Proving the ground-state spin of a seven-site cluster with 15 bonds as a hopping varies

The seven sites have one orbital each, and the 15 bonds are 1–2–…–7, 1–4, 1–5, 1–6, 2–5, 2–6, 2–7, 3–5, 3–6 and 4–6. The Hamiltonian is H = −Σ tᵢⱼhᵢⱼ + U Σ nᵢ↑nᵢ↓, where hᵢⱼ = Σσ (c†ᵢσ cⱼσ + h.c.) hops along a bond. The hopping tᵢⱼ is 0.3 on 1–2 and 2–3, and 1 on the other bonds, with U = 12.

Let H(λ) be this Hamiltonian with the hopping on 1–5 multiplied by λ. E(S) is the finite model's lowest energy with four electrons and total spin S. Which spin is lowest at each point of 0.2 ≤ λ ≤ 0.8?

Lower bounds are rounded down, intervals where the spin is proved are rounded inwards, and those that contain a crossing outwards. Percentages come from the printed intervals.

Values on a grid prove nothing in between, but each E is a minimum of functions linear in λ, and so is concave. It therefore lies above the chord through any two lower bounds, between their points, and below the straight line ⟨H(λ)⟩ of any one trial state, whose slope is that state's hopping energy on the scaled bonds per unit λ. The lower bounds below come from verified Cholesky factorizations (the numbers of multiplets are 196 for S = 0 and 210 for S = 1; 0.2 s in all), and the lines from the lowest state at each point, rounded upwards.

λ | E(0) ≥ | line above E(0) | E(1) ≥ | line above E(1) | other spins ≥
0.2 | −7.0780 | −7.0534 − 0.1229λ | −7.1320 | −7.1444 + 0.0626λ | −4.6575
0.38 | −7.1297 | −6.964 − 0.436λ | −7.1318 | −7.1075 − 0.0638λ | −4.6511
0.4 | −7.1387 | −6.954 − 0.4616λ | −7.1332 | −7.1016 − 0.0788λ | −4.6514
0.8 | −7.3795 | −6.8328 − 0.6833λ | −7.2288 | −6.9067 − 0.4024λ | −4.7036

The lines above E(0) from λ = 0.4 and 0.8 meet at λ ≈ 0.54668, at a height of −7.2063. The nearest rival chord, under E(1), is at −7.1683 there and clears both ends too, so S = 0 on that whole interval. Between λ = 0.38 and 0.4, the chord under E(0) minus the line −7.1075 − 0.0638λ above E(1) goes from 0.002044 to −0.00568, which gives S = 1 from 0.38 up to 0.38529. Between λ = 0.4 and 0.38, the chord under E(1) minus the line −6.954 − 0.4616λ above E(0) goes from 0.00544 to −0.002392, which gives S = 0 from 0.4 down to 0.387. The points were chosen one at a time, each near the middle of a long stretch that was still open. Using every interval's chords and the lines from its two ends, they decide this much:

point added | proved | share of the range left open
0.2 and 0.8 | S = 1 on (0.2, 0.295); S = 0 on (0.512, 0.8) | 36%
0.4 | S = 1 on (0.2, 0.375); S = 0 on (0.389, 0.8) | 2.3%
0.38 | S = 1 on (0.2, 0.38529); S = 0 on (0.3858, 0.8) | 0.085%

The triplet and the singlet cross somewhere in 0.38529 ≤ λ ≤ 0.38580. At λ = 0.38 their lines' slopes are −0.0638 and −0.436, so raising λ favours the singlet.